Delsarte–Yudin and Cohn–Woo three-point bounds for 55 particles on the sphere S⁵ with the image-screened repulsion 1/r − 1/√(r² + 1)

N = 55 classical particles lie on the unit sphere in ℝ⁶, and r is the chord between two. The energy E sums 1/r − 1/√(r² + 1) over all 1485 pairs, and E₀ is its minimum.

Bounds are rounded outwards (lower ones down, upper ones up). The percentages that pairs and triples leave or close come from the printed bounds.

Write 1/r − 1/√(r² + 1) as f(t), with t = x·y = 1 − r²/2. The zonal polynomials of S⁵ are P₁ = t, P₂ = (6t² − 1)/5, P₃ = (8t³ − 3t)/5, P₄ = (80t⁴ − 48t² + 3)/35, P₅ = (24t⁵ − 20t³ + 3t)/7, P₆ = (112t⁶ − 120t⁴ + 30t² − 1)/21, … By the addition theorem, each structure factor S_k = 1 + (2/55) Σ_pairs P_k(t) is a sum of squares. For h = Σ c_k P_k,
E = 1512.5 c₀ − 27.5 h(1) + Σ_pairs (f − h) + 27.5 Σ_(k≥1) c_k S_k,
so E₀ ≥ 1512.5 c₀ − 27.5 h(1) if h ≤ f and c₁, c₂, … ≥ 0.

Where should h touch f? The uniform moments are ⟨t^j⟩ = 0, 1/6, 0, 1/16, 0, 1/32, … If S₁ to S_m vanished, a particle's 54 partners would have Σ t^j = 55⟨t^j⟩ − 1 = −1, 49/6, −1, 39/16, −1, 23/32, … up to j = m. Rule m, the Gauss or Radau quadrature for these sums, puts w partners at each root t of a polynomial. As f's derivatives are nonnegative, its Hermite interpolant there is an h ≤ f. Each has c_k ≥ 0, and proves E₀ ≥ 27.5 Σ w f. The last column is the rule's own 1 + Σ w P_(m+1)(t), which no real configuration can make negative. All entries are calculated from the unrounded t and w.
m | polynomial | t (w) | f(t) | lower bound | S_(m+1)
1 | 54t + 1 | −0.019 (54) | 0.1268 | 188.3 | −9.8
2 | (t + 1)(318t − 43) | −1 (7.31), 0.135 (46.69) | 0.05279, 0.1551 | 209.7 | −9.9
3 | 288t² + 30t − 43 | −0.442 (24.68), 0.338 (29.32) | 0.08144, 0.2130 | 227.05 | −2.5
4 | (t + 1)(344t² − 26t − 43) | −1 (1.57), −0.318 (28.2), 0.393 (24.23) | 0.05279, 0.09151, 0.2357 | 230.29 | −1.5
5 | 224t³ + 120t² − 54t − 15 | −0.739 (5.74), −0.216 (26.76), 0.419 (21.5) | 0.06364, 0.1015, 0.2478 | 231.233 | 1.8
At m = 6, the rule has a root outside (−1, 1). Rule 5 has S₇ = 3.0, S₈ = 0.067, S₉ = −0.26, S₁₀ = 1.5, S₁₁ = 1.2. Imposing S_k ≥ 0 up to k = 20 gives 231.269.

For an explicit h of degree 5, round the nodes to −0.7, −0.7, −0.2, −0.2, 0.4, 0.4 (doubled where h is tangent). Calculated unrounded and shown to 6 decimals, f's divided differences are
order 0: 0.065595, 0.065595, 0.103171, 0.103171, 0.238671, 0.238671
order 1: 0.05116, 0.075152, 0.109449, 0.225833, 0.454271
order 2: 0.047986, 0.068594, 0.193973, 0.38073
order 3: 0.041217, 0.113981, 0.311262
order 4: 0.066149, 0.179346
order 5: 0.102906
h = 0.065595 + 0.05116(t + 0.7) + 0.047986(t + 0.7)² + 0.041217(t + 0.7)²(t + 0.2) + 0.066149(t + 0.7)²(t + 0.2)² + 0.102906(t + 0.7)²(t + 0.2)²(t − 0.4)
= 0.129449 + 0.15839t + 0.1671t² + 0.198361t³ + 0.210218t⁴ + 0.102906t⁵
= 0.170437 + 0.25207 P₁ + 0.244359 P₂ + 0.177572 P₃ + 0.09197 P₄ + 0.030014 P₅.
Here f − h = (t + 0.7)²(t + 0.2)²(t − 0.4)² f⁽⁶⁾(ξ)/720 ≥ 0, h(1) = 0.96642 and E₀ ≥ 231.20.

Could real particles follow rule 5? Call its shells A, B, C. The polynomials ℓ_a = Σ ℓ_ak P_k that are 1 on shell a and 0 on the others are 0.1255 − 0.3357 P₁ + 1.3741 P₂, 0.4314 − 0.9616 P₁ − 2.5059 P₂, 0.4432 + 1.2973 P₁ + 1.1318 P₂. Sums of their products would be uniform averages, so a pair in shell c, at t, would carry 55 Σ ℓ_ak ℓ_bk P_k(t)/n_k − ℓ_a(1)δ_bc − ℓ_b(1)δ_ac triangles with the other sides a and b, where n_k = 1, 6, 20 counts harmonics. The table uses the unrounded t and ℓ, and takes each triangle on one of its sides.
ab on c | Gram determinant | count
AA on A | −1.448 | 0.141
AB on A | −0.376 | −0.491
AC on A | 0.189 | 5.086
BB on A | 0.291 | 11.84
BC on A | 0.365 | 15.413
CC on A | −0.159 | 1.002
BB on B | 0.84 | 11.989
BC on B | 0.77 | 11.235
CC on B | 0.525 | 6.963
CC on C | 0.62 | 11.568
The count is negative for AB on A. The count is positive, although a negative determinant forbids the triangle, for AA on A and CC on A.

For three distinct particles x, y, z let u = x·y, v = x·z, p = y·z − uv and q = (1 − u²)(1 − v²). The zonal polynomials of the azimuths about x become Q₀ = 1, Q₁ = p, Q₂ = (5p² − q)/4, Q₃ = (7p³ − 3pq)/4, Q₄ = (21p⁴ − 14p²q + q²)/8, Q₅ = (33p⁵ − 30p³q + 5pq²)/8, … Averaged over triples, M_k[i, j] = 53⟨u^i v^j Q_k⟩ + ⟨u^(i+j) (1 − u²)^k⟩ is positive semidefinite, by the same addition theorem, and the Gram determinant requires q ≥ p². A semidefinite program adds this up to total degree D, and interval arithmetic verifies its bound.
D | moments | nearest shells t (w) with w > 0.06, uncertified | lower bound | seconds
10 | 66 | −0.79 (3.4), −0.49 (6), −0.18 (23.4), 0.42 (21.1), 0.59 (0.1) | 231.316 | 0.6
12 | 101 | …, −0.56 (5.9), −0.2 (23.8), 0.15 (1.2), 0.42 (20.5), 0.6 (0.1) | 231.378 | 0.9
14 | 146 | …, −0.57 (5.4), −0.32 (8.4), −0.14 (17), 0.31 (3.1), 0.44 (18.1) | 231.423 | 6.6
16 | 203 | …, −0.43 (7.4), −0.2 (14.6), −0.06 (7), 0.4 (13.8), 0.47 (6.9) | 231.480 | 27

The best of 1000 numerical descents has, numerically, 9 kinds of site, with t from −1 to 0.558. Its verified energy gives 231.480 ≤ E₀ ≤ 231.782. Random positions average 267.70, so the correlation energy (the amount that the upper bound saves) is 35.92. Pairs alone leave 1.4% of the correlation energy. Triples close 9.2% of that at D = 10, 21.2% at D = 12, 30.0% at D = 14 and 41.1% at D = 16, leaving 0.84%.

At D = 14 the gain over pairs (uncertified) falls to 86% without M₀, 39% without M₁, 49% without M₂, 64% without M₃ and 92% without M₄. It stays above 95% without any one of q ≥ p² and M₅. These tests don't cover the other constraints. At D = 16, S₁ to S₉ are 0, 0.00075, 0, 0.0025, 0.059, 2.1, 2.1, 0.62, 0.19 in the relaxed optimum (where 0 means under 10⁻⁴) and 1.4×10⁻⁷, 0.00062, 0.0031, 0.020, 0.18, 2.1, 1.8, 0.87, 0.17 in the trial. On the trial, the certificate's slack comes from penalized triangles (35%), M₂ (19%), M₄ (14%), M₃ (12%), M₀ (8%), M₅ (6%) and smaller terms (6%). No pair's slack can exceed the gap, so interval bounds on it show that a ground state has every r ≥ 0.3.